A relativistic kinetic energy with a linear-plus-quadratic potential in three dimensions

(a) A particle in three dimensions has H = √(p² + M²) + V with M = 0 and V = r² + 4r (ħ = c = 1). Enclose its lowest energy E₀ with angular momentum ℓ = 2.
(b) As in (a), with M = 1/2.
(c) As in (a), with M = 2.

Bounds are rounded outwards (lower ones down, upper ones up), and Kato's constant is rounded down. Gaps and percentages come from the rounded numbers as printed.

(a) Writing ψ = r²Yf(r), with Y a spherical harmonic, makes f a radial function in 7 dimensions, on which |p| acts as it does there. As e^(−t|p|) preserves positivity, Barta's |p| ≥ (|p|φ)/φ holds for φ > 0. On the Poisson kernel b(b² + r²)^(−4), and on its integral over b, |p| acts as −∂/∂b.

Kato's inequality has the constant 8/π > 5/2 here, so |p| ≥ (5/2)/r. With U = V + (5/2)/r,
  r(U − 41/6) = r³ + 4r² − 41r/6 + 5/2 = (r − 2/3)²(r + 119/24) + (3/8)(r − 8/9)² ≥ 0
so E₀ ≥ 41/6 > 6.833.

φ = (4/9 + r²)^(−3) gives |p| ≥ 4/(4/9 + r²). With U = V + 4/(4/9 + r²),
  (9r² + 4)(U − 188/25) = 9r⁴ + 36r³ − 1592r²/25 + 16r + 148/25 = (r − 4/5)²(9r² + 252r/5 + 72/25) + (208/25)(r − 7/10)² ≥ 0
so E₀ ≥ 188/25 = 7.52.

φ = (484/625 + r²)^(−4) gives |p| ≥ (154/25 − 25r²/22)/(484/625 + r²). With U = V + (154/25 − 25r²/22)/(484/625 + r²),
  (625r² + 484)(U − 23/3) = 625r⁴ + 2500r³ − 331181r²/66 + 1936r + 418/3 = r(r − 4/5)²(625r + 3500) + (1824/11)(r − 11/12)² + 1075r²/66 ≥ 0
so E₀ ≥ 23/3 > 7.666.

Upper bound. The state f = e^(−a²r²/2) has ⟨H⟩ = 16a/(5√π) + 7/(2a²) + 64/(5√π·a). That is least near a = 2.37, and a = 5/2 gives E₀ ≤ 8/√π + 14/25 + 128/(25√π) < 7.963.

So 7.666 ≤ E₀ ≤ 7.963, a gap of 3.8% of the height above M + min V (7.92). Numerically (uncertified) E₀ ≈ 7.9177. On the same scale the lower bounds 6.833, 7.520 and 7.666 miss it by 14%, 5.0% and 3.2%, and the upper by 0.57%.

(b) By Cauchy–Schwarz, √(p² + M²) ≥ k|p| + M√(1 − k²) for 0 ≤ k ≤ 1.

Kato's inequality has the constant 8/π > 5/2 here, so |p| ≥ (5/2)/r. With k = 24/25 and U = V + (24/25)((5/2)/r),
  r(U − 20/3) = r³ + 4r² − 20r/3 + 12/5 = (r − 2/3)²(r + 16/3) + 4/135 ≥ 0
so E₀ ≥ 20/3 + 7/50 = 1021/150 > 6.80.

φ = (9/16 + r²)^(−3) gives |p| ≥ (9/2)/(9/16 + r²). With k = 24/25 and U = V + (24/25)((9/2)/(9/16 + r²)),
  (16r² + 9)(U − 369/50) = 16r⁴ + 64r³ − 2727r²/25 + 36r + 27/10 = (r − 7/10)²(16r² + 432r/5 + 177/50) + (1/2)(r − 69/50)² + 33/2500 ≥ 0
so E₀ ≥ 369/50 + 7/50 = 188/25 = 7.52.

φ = (169/225 + r²)^(−4) gives |p| ≥ (91/15 − 15r²/13)/(169/225 + r²). With k = 24/25 and U = V + (24/25)((91/15 − 15r²/13)/(169/225 + r²)),
  (225r² + 169)(U − 15/2) = 225r⁴ + 900r³ − 45961r²/26 + 676r + 429/10 = (r − 4/5)²(225r² + 1260r + 1047/26) + 64(r − 67/130)² + 1081/8450 ≥ 0
so E₀ ≥ 15/2 + 7/50 = 191/25 = 7.64.

Upper bound. The state f = e^(−a²r²/2) has ⟨H⟩ ≤ √(7a²/2 + 1/4) + 7/(2a²) + 64/(5√π·a), by concavity of the root. That is least near a = 2.34, and a = 5/2 gives E₀ ≤ √354/4 + 14/25 + 128/(25√π) < 8.16.

So 7.64 ≤ E₀ ≤ 8.16, a gap of 7.0% of the height above M + min V (7.45). Numerically (uncertified) E₀ ≈ 7.950. On the same scale the lower bounds 6.80, 7.52 and 7.64 miss it by 15%, 5.8% and 4.2%, and the upper by 2.8%.

(c) Kato's inequality has the constant 8/π > 5/2 here, so |p| ≥ (5/2)/r. With k = 12/13 and U = V + (12/13)((5/2)/r),
  r(U − 13/2) = r³ + 4r² − 13r/2 + 30/13 = r(r − 1/2)² + 5(r − 27/40)² + 123/4160 ≥ 0
so E₀ ≥ 13/2 + 10/13 = 189/26 > 7.26.

φ = (4/9 + r²)^(−3) gives |p| ≥ 4/(4/9 + r²). With k = 12/13 and U = V + (12/13)(4/(4/9 + r²)),
  (9r² + 4)(U − 289/40) = 9r⁴ + 36r³ − 2441r²/40 + 16r + 563/130 = (r − 3/4)²(9r² + 99r/2 + 493/80) + 2(r − 13/20)² + 1611/83200 ≥ 0
so E₀ ≥ 289/40 + 10/13 = 4157/520 > 7.99.

φ = (49/64 + r²)^(−4) gives |p| ≥ (49/8 − 8r²/7)/(49/64 + r²). With k = 12/13 and U = V + (12/13)((49/8 − 8r²/7)/(49/64 + r²)),
  (64r² + 49)(U − 147/20) = 64r⁴ + 256r³ − 222457r²/455 + 196r + 441/260 = (r − 3/4)²(64r² + 352r + 196/65) + 31r²/455 + 164r/65 ≥ 0
so E₀ ≥ 147/20 + 10/13 = 2111/260 > 8.11.

Upper bound. The state f = e^(−a²r²/2) has ⟨H⟩ ≤ √(7a²/2 + 4) + 7/(2a²) + 64/(5√π·a), by concavity of the root. That is least near a = 2.43, and a = 5/2 gives E₀ ≤ 3√46/4 + 14/25 + 128/(25√π) < 8.54.

So 8.11 ≤ E₀ ≤ 8.54, a gap of 6.7% of the height above M + min V (6.39). Numerically (uncertified) E₀ ≈ 8.388. On the same scale the lower bounds 7.26, 7.99 and 8.11 miss it by 18%, 6.2% and 4.4%, and the upper by 2.4%.